Weighted clusters for the transverse-field Ising ferromagnet on the staggered dimer square lattice, J = (−1, −0.8, −0.3), h = 2

Spins 1/2 with Pauli matrices X, Y, Z sit on the infinite staggered dimer square lattice. Its 2D cell has two sites (A1, A2), and A2(−1,1) is A2 shifted by (−1,1) cells. Each cell's four bonds form three symmetry classes:
class 1, J₁ = −1: A1–A2 (making dimers)
class 2, J₂ = −0.8: A1–A2(−1,1) (making dimers)
class 3, J₃ = −0.3: A1–A2(−1,0), A1–A2(0,1) (making chains)
H = Σ J ZᵢZⱼ − h Σ Xᵢ counts each bond once, with h = 2. Bound the ground-state energy per site, e.

Bounds are rounded outwards (lower ones down, upper ones up). Unless stated otherwise, gaps and percentages come from the printed numbers.

Let z₁, z₂, z₃ be the means of ⟨ZZ⟩ over each class and x that of ⟨X⟩ over the sites. Then e = −0.5 z₁ − 0.4 z₂ − 0.3 z₃ − 2x. A site's X term anticommutes with its half of its bonds, of norm 1.2. Their squares add, so e ≥ −√(2² + 1.2²) ≥ −2.3324.

Any state bounds e from above. These repeat a unit along the given cell vectors, perhaps with commuting or disjoint gates on top, so that interval arithmetic can evaluate them on the infinite lattice.
optimized unit | repeated by | e ≤
two unentangled spins | (1,0) (0,1) | −2.0333
two spins with 4 commuting gates exp(−iθSᶻSᶻ), one a bond, in local axes | (1,0) (0,1) | −2.1075
one 16-site cluster | (3,−2) (1,2) | −2.0984
one 14-site cluster joined by two 4-site gates | (3,−1) (1,2) | −2.1065

For Anderson's cluster bound, spread one cell's total couplings, −1 for z₁, −0.8 for z₂, −0.6 for z₃ and −4 for x, over the matching terms in a cluster, to make an operator W. Averaged over its symmetry copies, ⟨W⟩ = 2e in the ground state, so e ≥ λ/2 for its lowest eigenvalue λ. The weights can be tuned, and other terms added with weights that cancel over equivalent places, since neither changes that average. These are five of 38 clusters tried with tuned weights, each the best trade-off of bound and simplicity in its size range, except IV, picked as a weaker contrast:
I, A1 with its four neighbours and one further site: A1, A2(−1,1), A2, A1(−1,1), A2(−1,0), A2(0,1)
II, a class-2 bond with its six neighbours: A1, A2(−1,1), A2, A1(−1,1), A1(−1,0), A1(0,1), A2(−1,0), A2(0,1)
III, a class-2 bond with its six neighbours and two further sites: A1, A2(−1,1), A2, A1(−1,1), A1(1,−1), A2(−2,2), A1(−1,0), A1(0,1), A2(−1,0), A2(0,1)
IV, a class-2 bond with four of its six neighbours and four further sites: A1, A2(−1,1), A1(−1,0), A1(0,1), A2(−1,0), A2(0,1), A1(1,1), A1(−1,−1), A2(−2,0), A2(0,2)
V, A1 with its four neighbours and eight further sites: A1, A2(−1,1), A2, A1(−1,1), A1(1,−1), A2(−1,0), A2(0,1), A1(−1,0), A1(0,1), A1(1,0), A1(0,−1), A2(1,0), A2(0,−1)

The table has certified lower bounds on e, with the number of free weights in brackets. The gap is from a row's best bound to the best trial state's energy, relative to that energy's magnitude, 2.1075.
cluster | sites | bonds by class | equal weights | tuned weights | added pair terms | added three-site terms | gap | seconds
I | 6 | 2+1+2 | −2.2561 | −2.1549 (5) | −2.1511 (13) | −2.1511 (27) | 2.1% | 0.3
II | 8 | 4+1+4 | −2.2487 | −2.1441 (3) | −2.1398 (8) | −2.1398 (22) | 1.5% | 0.8
III | 10 | 4+3+4 | −2.1878 | −2.1371 (5) | −2.1338 (15) | −2.1338 (43) | 1.2% | 2
IV | 10 | 2+3+8 | −2.2323 | −2.2122 (4) | −2.2122 (14) | −2.2122 (58) | 5.0% | 2
V | 13 | 6+4+8 | −2.1649 | −2.1320 (16) | not run | not run | 1.2% | 17
On V, tuned weights close 57% of the gap from −2.1649. The 8 sites of II beat the 10 of IV by 0.0724.

Number the sites of III from 1 to 10. Each row's terms share its weight evenly.
for | terms | equal weight | mean in a ground state of that W | tuned weight
z₁ | 1–3, 2–4 | −0.5 | 0.359 | −0.93
z₁ | 7–9, 8–10 | −0.5 | 0.348 | −0.07
z₂ | 1–2 | −4/15 | 0.434 | −0.64
z₂ | 3–5, 4–6 | −8/15 | 0.337 | −0.16
z₃ | 1–9, 1–10, 2–7, 2–8 | −0.6 | 0.285 | −0.6
x | 1, 2 | −0.8 | 0.808 | −2.86
x | 3, 4 | −0.8 | 0.882 | −0.75
x | 5, 6 | −0.8 | 0.939 | −0.03
x | 7, 8, 9, 10 | −1.6 | 0.908 | −0.36
Equal weights let x be 0.808 on site 1 but 0.939 on the equivalent site 5. Tuning gives these two terms the weights −1.4 and −0.015, and both means become 0.904 in a mixture of the tuned W's lowest states. With these rounded weights, interval Cholesky factorization proves W ≥ −4.2742, so e ≥ −2.1371.

That optimum still tells apart operators that the lattice makes equivalent. Added terms equalize the sets (a), (b) and (c) in turn, each the best of up to four tried, using three of the ten further free weights.
set | added terms | mean just before its turn | weight
(a) | Z₁Z₈, Z₂Z₁₀, Z₁Z₇, Z₂Z₉ | 0.159 | −0.13
(a) | Z₃Z₁₀, Z₄Z₈, Z₄Z₇, Z₃Z₉ | 0.206 | 0.13
(b) | Y₁Y₃, Y₂Y₄ | −0.219 | −0.09
(b) | Y₇Y₉, Y₈Y₁₀ | −0.191 | 0.09
(c) | Z₂Z₃, Z₁Z₄ | 0.182 | 0.08
(c) | Z₁Z₅, Z₂Z₆ | 0.153 | −0.08
The nine earlier weights are now −1.08, 0.08, −0.74, −0.06, −0.6, −3.34, −0.45, −0.03, −0.18. With this rounding, W ≥ −4.2683, so e ≥ −2.1342, a gain of 0.0029. With unrounded weights, the three steps bring 50%, 30% and 20% of the gain. The table's −2.1338 comes from a separate certificate, with all 15 free weights tuned to seven decimals.

The best lower bound is the table's entry for V with tuned weights, whose certificate isn't printed. So −2.1320 ≤ e ≤ −2.1075, which is 0.0742 to 0.0987 below the unentangled state's −2.0333. Quantum Monte Carlo on 968 sites at temperature 1/10 gives an uncertified −2.1218 ± 0.0006, 42% of the way from the lower bound to the upper.
uncertified mean | optimum of cluster V | best trial state | difference × coefficient in e
z₁ | 0.3029 | 0.2271 | 0.0379
z₂ | 0.2718 | 0.1779 | 0.0376
z₃ | 0.1764 | 0.0648 | 0.0335
x | 0.9094 | 0.9517 | −0.0846
The last column adds up to 0.0244, which differs from cluster V's gap of 0.0245 owing to rounding.

Retuning cluster III, without added terms, at other values of h gives these bounds, beside its uncertified means:
h | e ≥ | z₁ | z₂ | z₃ | x
0.5 | −1.2525 | 0.96 | 0.96 | 0.96 | 0.21
1 | −1.4153 | 0.81 | 0.81 | 0.80 | 0.45
1.5 | −1.7152 | 0.51 | 0.49 | 0.44 | 0.75
2.5 | −2.6025 | 0.23 | 0.19 | 0.12 | 0.95
3 | −3.0827 | 0.18 | 0.15 | 0.09 | 0.97
4 | −4.0601 | 0.13 | 0.11 | 0.06 | 0.98
Used as a trial state at another h, the original ground state has energy e + (−x)(h − 2), which can't be below that row's bound. Since e ≤ −2.1075, h = 3 gives x ≤ (−3.0827 + 2.1075)/(−1) ≤ 0.976 and h = 1.5 gives x ≥ (−1.7152 + 2.1075)/0.5 ≥ 0.784.